The saturation field of a spin-(½, 1) Heisenberg strip with two sites, three triangles and one pentagon per cell

Each cell n ∈ ℤ has spins aₙ and bₙ of lengths ½ and 1 (ħ = 1), and

H = H₀ − h Sᶻ_total, with H₀ = Σₙ [aₙ·bₙ + aₙ·aₙ₊₁ + aₙ·bₙ₊₁ + bₙ·aₙ₊₁ + bₙ·bₙ₊₂].

Bracket h_sat, the least h at which the polarized state is a ground state.

Upper bounds are rounded up.

The polarized state has ⟨H₀⟩ = 3 × 1/2 + 1/4 + 1 = 2.75 per cell. A magnon (one spin lowered by a step) of momentum k costs an eigenvalue of h + T, where the Hermitian matrix T has

T_aa = −4 + cos k, T_bb = −3.5 + 2 cos 2k, T_ab = √2 (0.5 + cos k).

With u = cos k, det(h + T) = h² + 4u²h + uh − 9.5h + 4u³ − 18u² − 7.5u + 21.5. This is h(h − 4.5) at k = 0 and h² − 6.5h + 7 at k = π. Over all k, the largest root in h occurs at k ≈ 0.457π. Below it a magnon lowers the energy, so h_sat ≥ h₁ ≈ 5.83621.

For each spin let ν = s − Sᶻ and β = S⁺/√(2s). Then, summing the quadratic form over sites, H = const + β†(h + T)β + V, with

V = Σₙ [ν(aₙ)ν(bₙ) + ν(aₙ)ν(aₙ₊₁) + ν(aₙ)ν(bₙ₊₁) + ν(bₙ)ν(aₙ₊₁) + ν(bₙ)ν(bₙ₊₂) + (h − 3.5) ν(bₙ)(ν(bₙ) − 1)/2].

Every part is nonnegative at h₁, so h_sat = h₁ exactly.

For comparison, H is the sum of the translates of

K = (1/2) (a₂·b₂ + a₃·b₃ + b₁·a₂ + b₂·a₃) + a₂·a₃ + a₂·b₃ + b₁·b₃ − h[(1/2) (aᶻ₂ + aᶻ₃) + (1/3) (bᶻ₁ + bᶻ₂ + bᶻ₃)],

whose polarized state lies below all its states with 1, 2, 3 and 4 magnons beyond h ≈ 7.927, 6.565, 5.048 and 4.108 respectively (no larger number needs more than the highest of these), so h_sat ≤ 7.927. Adding to K the best terms that cancel between translates gives 5.83622.

With coupling g on bₙ·bₙ₊₂, the cluster a₁…b₃ confirms each h₁ as h_sat to 0.00001:

g | h₁ | reached at
−1 | (13 + √57)/4 ≈ 5.1375 | k = π
0.25 | (13 + √57)/4 ≈ 5.1375 | k = π
0.5 | (13 + √57)/4 ≈ 5.1375 | k = π
1.5 | 7.6487 | k ≈ 0.485π
2 | 9.5932 | k ≈ 0.493π
3 | 13.5532 | k ≈ 0.497π